Bound states of a waveguide link with two leads

· · · · · ← A ·
· · · · · · B ·
· · · C D E F G
H I J K · · · ·
L · · ↓ · · · ·

The lettered columns are 1, 2, 1, 2, 2, 1, 1 and 1 wide, and the rows, from the top, 2, 1, 2, 1 and 1 high. Each arrow continues its row or column to infinity. With hard walls, bound the eigenvalues λₙ of −∇² below the continuum.

Bounds are rounded outwards (lower ones down, upper ones up). Gaps and binding energies come from the printed numbers.

The leads are 2 wide, so the continuum's edge is π²/4 = 2.467401. Hersch's method gives each shared border its own number p, and adds p∫ψ² over that border to the energy on one side and −p∫ψ² on the other, which changes nothing in total. Each piece then separates into intervals with these Robin coefficients at their ends (∞ at walls), and λ₁ is at least the lowest piece's level. The table gives each interval's two coefficients and its ground state, with rounded constants and coordinates measured within the piece, and adds up the exact levels, each rounded down.

piece | x ends: ground state | y ends: ground state | level ≥
A | (0.68, ∞): sin(1.91(1−x)) | (−1.3, ∞): sinh(1.28(2−y)) | 3.657 − 1.651 = 2.006
B | (∞, ∞): sin(πx) | (−2.8, 1.3): cosh(2.81(1−y) + 0.50) | 9.869 − 7.883 = 1.986
C | (∞, 0.6): sin(1.05x) | (0.3, ∞): sin(0.940(2−y)) | 1.093 + 0.883 = 1.976
D | (−0.6, 0.6): exp(−0.6x) | (∞, ∞): sin(πy/2) | −0.360 + 2.467 = 2.107
E | (−0.6, 0.4): cosh(0.686(1−x) + 0.67) | (∞, ∞): sin(πy/2) | −0.471 + 2.467 = 1.996
F | (−0.4, 1.1): sin(0.459(1−x) + 0.39) | (∞, 2.8): sin(1.35y) | 0.210 + 1.813 = 2.023
G | (−1.1, ∞): sinh(0.553(1−x)) | (∞, ∞): sin(πy/2) | −0.307 + 2.467 = 2.160
H | (∞, −2): sinh(1.92x) | (2.8, ∞): sin(2.43(1−y)) | −3.668 + 5.892 = 2.224
I | (2, −2.8): cosh(2.80x + 0.90) | (∞, ∞): sin(πy) | −7.841 + 9.869 = 2.028
J | (2.8, −2.8): exp(2.8x) | (∞, ∞): sin(πy) | −7.840 + 9.869 = 2.029
K | (2.8, ∞): sin(1.35(2−x)) | (0.68, −0.3): sin(0.395y + 0.53) | 1.813 + 0.156 = 1.969
L | (∞, ∞): sin(πx) | (∞, −2.8): sinh(2.78y) | 9.869 − 7.720 = 2.149

The leads at A and K, with p = −0.68, have π²/4 − 0.68² ≥ 2.005. So λ₁ ≥ 1.969.

Cutting off a lead 1.5 widths down with a Robin wall of coefficient κ leaves a tail that costs at least its threshold minus κ². So λₙ is at least the smaller of that and the cut region's n-th level, which finite elements bound by Lehmann–Goerisch. The same functions, with tails that decay at the rate κ, give upper bounds. Binding is the edge minus the upper bound.

n | κ | lower | upper | binding/edge | gap/binding
1 | 0.492 | 2.22516 | 2.22523 | 9.81% | 0.029%

Neumann cuts at the arrows' tails leave level 2 at or above 2.689, so exactly one level lies below the edge. The maps give the trial probabilities in percent (uncertified).

n = 1, with 14% in the leads:
 ·  ·  ·  ·  ·  · <1  ·
 ·  ·  ·  ·  ·  · <1  ·
 ·  ·  · 44 18  2  1 <1
<1 <1 <1 21  ·  ·  ·  ·
<1  ·  ·  ·  ·  ·  ·  ·